Moment hierarchy for the spin-1/2 Heisenberg model on a modulated square lattice, J = (0.3, 0.4, 1)

Spins 1/2 sit on an infinite square lattice with a periodic pattern of couplings. Its 2D cell has four sites (A1, A2, B1, B2), and A2(1,0) is A2 shifted by (1,0) cells. Each cell's eight bonds form three symmetry classes:
class 1, J₁ = 0.3: A1–A2, A1–A2(1,0) (making chains)
class 2, J₂ = 0.4: A1–B1, A1–B1(1,0), A2–B2(0,1), A2–B2(1,1) (making chains)
class 3, J₃ = 1: B1–B2, B1–B2(1,0) (making chains)
H = Σ J Sᵢ·Sⱼ counts each bond once, with ħ = 1. Bound the ground-state energy per site, e.

Bounds and proved ranges are rounded outwards (lower ends down, upper ends up), and a tiny safety margin can shift even round values. Gaps and percentages come from the printed numbers.

Let c₁, c₂, c₃ be the means of ⟨S·S⟩ over each class. Then e = 0.15 c₁ + 0.4 c₂ + 0.5 c₃. Squares give a first bound. Their four-spin terms cancel by S×S = iS, and an unbonded pair is given its extreme S·S.
Let S be A1's spin, and L₁ the sum over A2, A2(1,0) and L₂ the sum over B1, B1(1,0). For U = −2.42 S − 0.5 L₁ − 0.28 L₂ + iS×(L₁ + 0.55 L₂) and V = 1.21 + S·(L₁ + 0.55 L₂),
  0 ≤ U†·U + V² = 5.8564 + 7.68 S·L₁ + 4.7377 S·L₂ + L₁² + 1.105 L₁·L₂ + 0.305275 L₂².
On average S·L₁ = 2c₁, S·L₂ = 2c₂, L₁² ≤ 2, L₁·L₂ ≤ 1 and L₂² ≤ 2, so 15.36 c₁ + 9.4754 c₂ ≥ −9.57195.
Let S be B1's spin, and L₂ the sum over A1, A1(−1,0) and L₃ the sum over B2, B2(1,0). For U = −2.42 S − 0.28 L₂ − 0.5 L₃ + iS×(0.55 L₂ + L₃) and V = 1.21 + S·(0.55 L₂ + L₃),
  0 ≤ U†·U + V² = 5.8564 + 4.7377 S·L₂ + 7.68 S·L₃ + 0.305275 L₂² + 1.105 L₂·L₃ + L₃².
On average S·L₂ = 2c₂, S·L₃ = 2c₃, L₂² ≤ 2, L₂·L₃ ≤ 1 and L₃² ≤ 2, so 9.4754 c₂ + 15.36 c₃ ≥ −9.57195.
Multiplying by 0.009766 and 0.03245 and adding gives e ≥ −0.40409 + R, with the remainder R = −0.000006 c₁ − 0.00002 c₂ + 0.00157 c₃ (rounded away from zero). Since c₁ ≤ 1/4, c₂ ≤ 1/4 and c₃ ≥ −3/4, R ≥ −0.00119. So e ≥ −0.4053.

Any state bounds e from above. These repeat a unit along the given cell vectors, perhaps with commuting or disjoint gates on top, so that interval arithmetic can evaluate them on the infinite lattice.
optimized unit | repeated by | e ≤
four unentangled spins | (1,0) (0,1) | −0.2625 + 10⁻⁶
four spins with 8 commuting gates exp(−iθSᶻSᶻ), one a bond, in local axes | (1,0) (0,1) | −0.3451
one 16-site cluster | (2,1) (2,−1) | −0.3407
one 16-site cluster joined by three 4-site gates | (2,1) (2,−1) | −0.3567

The matrix ⟨P†Q⟩ over any list of operators is positive semidefinite in every state. A ground state averaged over symmetries keeps its energy, so entries can be equated under translations and 4 point operations, and many vanish or coincide by spin symmetries and time reversal. Optimizing over the remaining entries, or moments, is a semidefinite program, whose dual certificate is verified in interval arithmetic. Lists are centred on A1 and B1, with 1 included, and reach is the sum of an operator's sites' distances from the centre, in bonds. For example, with A1, A2, B1 as sites 0 to 2, the matrix's real part, summed over components, includes
P \ Q | S₀ | S₁ | S₂ | iS₀×S₁ | iS₀×S₂
S₀ | 3/4 | c₁ | c₂ | −c₁ | −c₂
S₁ | c₁ | 3/4 | ⟨S₁·S₂⟩ | c₁ | 0
S₂ | c₂ | ⟨S₁·S₂⟩ | 3/4 | 0 | c₂
iS₀×S₁ | −c₁ | c₁ | 0 | 3/8 − (1/2)c₁ | (1/2)⟨S₁·S₂⟩
iS₀×S₂ | −c₂ | 0 | c₂ | (1/2)⟨S₁·S₂⟩ | 3/8 − (1/2)c₂

rung | operators added (how many at each centre) | moments | e ≥ | relative gap to −0.3567 | uncertified c₁, c₂, c₃ | seconds
1 | Sᵢ to reach 1 (5+5) | 9 | −0.7876 | 121% | −0.75, −0.75, −0.75 | <0.1
2 | Sᵢ to reach 4 (41+41) | 96 | −0.7876 | 121% | −0.75, −0.75, −0.75 | <0.1
3 | Sᵢ·Sⱼ on bonds to reach 3 (16+16) | 142 | −0.5296 | 48% | −0.53, −0.46, −0.53 | <0.1
4 | Sᵢ×Sⱼ on bonds to reach 5 (36+36) | 396 | −0.3826 | 7.3% | −0.39, −0.29, −0.42 | 0.1
5 | rank-2 SᵢSⱼ on bonds to reach 3 (16+16) | 396 | −0.3826 | 7.3% | −0.39, −0.29, −0.42 | 0.1
6 | products of spins two steps apart to reach 2 (42+42) | 904 | −0.3775 | 5.8% | −0.38, −0.29, −0.41 | 0.5
7 | three-spin products to reach 2 (24+24) | 1256 | −0.3759 | 5.4% | −0.38, −0.29, −0.40 | 1
8 | Sᵢ to reach 6 (85+85); Sᵢ·Sⱼ on bonds to reach 5 (36+36); Sᵢ×Sⱼ on bonds to reach 9 (100+100); rank-2 SᵢSⱼ on bonds to reach 5 (36+36); three-spin products to reach 4 (88+88) | 4403 | −0.3715 | 4.1% | −0.37, −0.29, −0.40 | 35
Rank 2 is the symmetric traceless part of the tensor product, and pairs two steps apart get all three products. Three-spin products live on connected triples, as Sᵢ(Sⱼ·Sₖ) and Sᵢ·(Sⱼ×Sₖ). The levels of a two-arm star require 2c₁ ≥ −1, but rungs 1, 2 and 3 have −1.50, −1.50 and −1.06. Rung 4 has −0.78.

Starting from rung 7's −0.3759, each group of operators is either dropped or extended by one shell, and the extensions' gains were used to choose rung 8:
operators | e ≥ if dropped | next reach (how many) | moments | e ≥ if extended
Sᵢ | −0.3856 | 5 (61+61) | 1665 | −0.3748
Sᵢ·Sⱼ on bonds | −0.3759 | 5 (36+36) | 1450 | −0.3758
Sᵢ×Sⱼ on bonds | −0.3839 | 7 (64+64) | 1780 | −0.3742
rank-2 SᵢSⱼ on bonds | −0.3759 | 5 (36+36) | 1450 | −0.3759
products of spins two steps apart | −0.3780 | 4 (138+138) | 2351 | −0.3751
three-spin products | −0.3775 | 3 (72+72) | 1532 | −0.3742
Dropping Sᵢ costs most, 0.0097 or 51% of that rung's gap. Adding Sᵢ·Sⱼ on bonds gained 0.258 at first, but none of that is lost by dropping them now.

Rung 8 raises the −0.4053 worked out above to −0.3715, with a separate certificate that isn't printed. So −0.3715 ≤ e ≤ −0.3567, which is 0.0942 to 0.1090 below the unentangled state's −0.2625. Quantum Monte Carlo on 880 sites at temperature 1/40 gives an uncertified −0.3615 ± 0.0001, 68% of the way from the lower bound to the upper. Minimizing and maximizing a mean under rung 7 and e ≤ −0.3567 bounds it too.
symmetry-averaged mean | rung 8, uncertified | best trial state | proved range
c₁ | −0.374 | −0.343 | −0.449 to −0.195
c₂ | −0.291 | −0.275 | −0.389 to −0.162
c₃ | −0.398 | −0.391 | −0.450 to −0.314
S·S on A1–A1(1,0) (2 steps) | 0.218 | not run | ≥ 0.039
S·S on A1–B2(1,0) (2 steps) | 0.206 | not run | ≥ 0.084
S·S on A1–A2(−1,0) (3 steps) | −0.200 | not run | −0.449 to 0.155
S·S on A1–A2(0,−1) (3 steps) | −0.208 | not run | not run
S·S on A1–A1(0,1) (4 steps) | 0.191 | not run | not run

At other values of J₂, rung 7 and a state with commuting gates, its repeating unit and angles chosen afresh for each row, give these bounds, beside the rung's uncertified means:
J₂ | e ≥ | e ≤ | relative gap | c₁ | c₂ | c₃ | S·S on A1–A1(1,0)
−0.2 | −0.3204 | −0.2928 | 9.4% | −0.44 | 0.15 | −0.45 | 0.21
0 | −0.2984 | −0.2629 | 14% | −0.46 | 0.00 | −0.46 | 0.21
0.2 | −0.3258 | −0.2968 | 9.8% | −0.44 | −0.20 | −0.44 | 0.21
0.6 | −0.4401 | −0.4040 | 8.9% | −0.33 | −0.35 | −0.37 | 0.22
0.8 | −0.5126 | −0.4698 | 9.1% | −0.29 | −0.38 | −0.34 | 0.22
1.2 | −0.6710 | −0.6132 | 9.4% | −0.23 | −0.41 | −0.29 | 0.21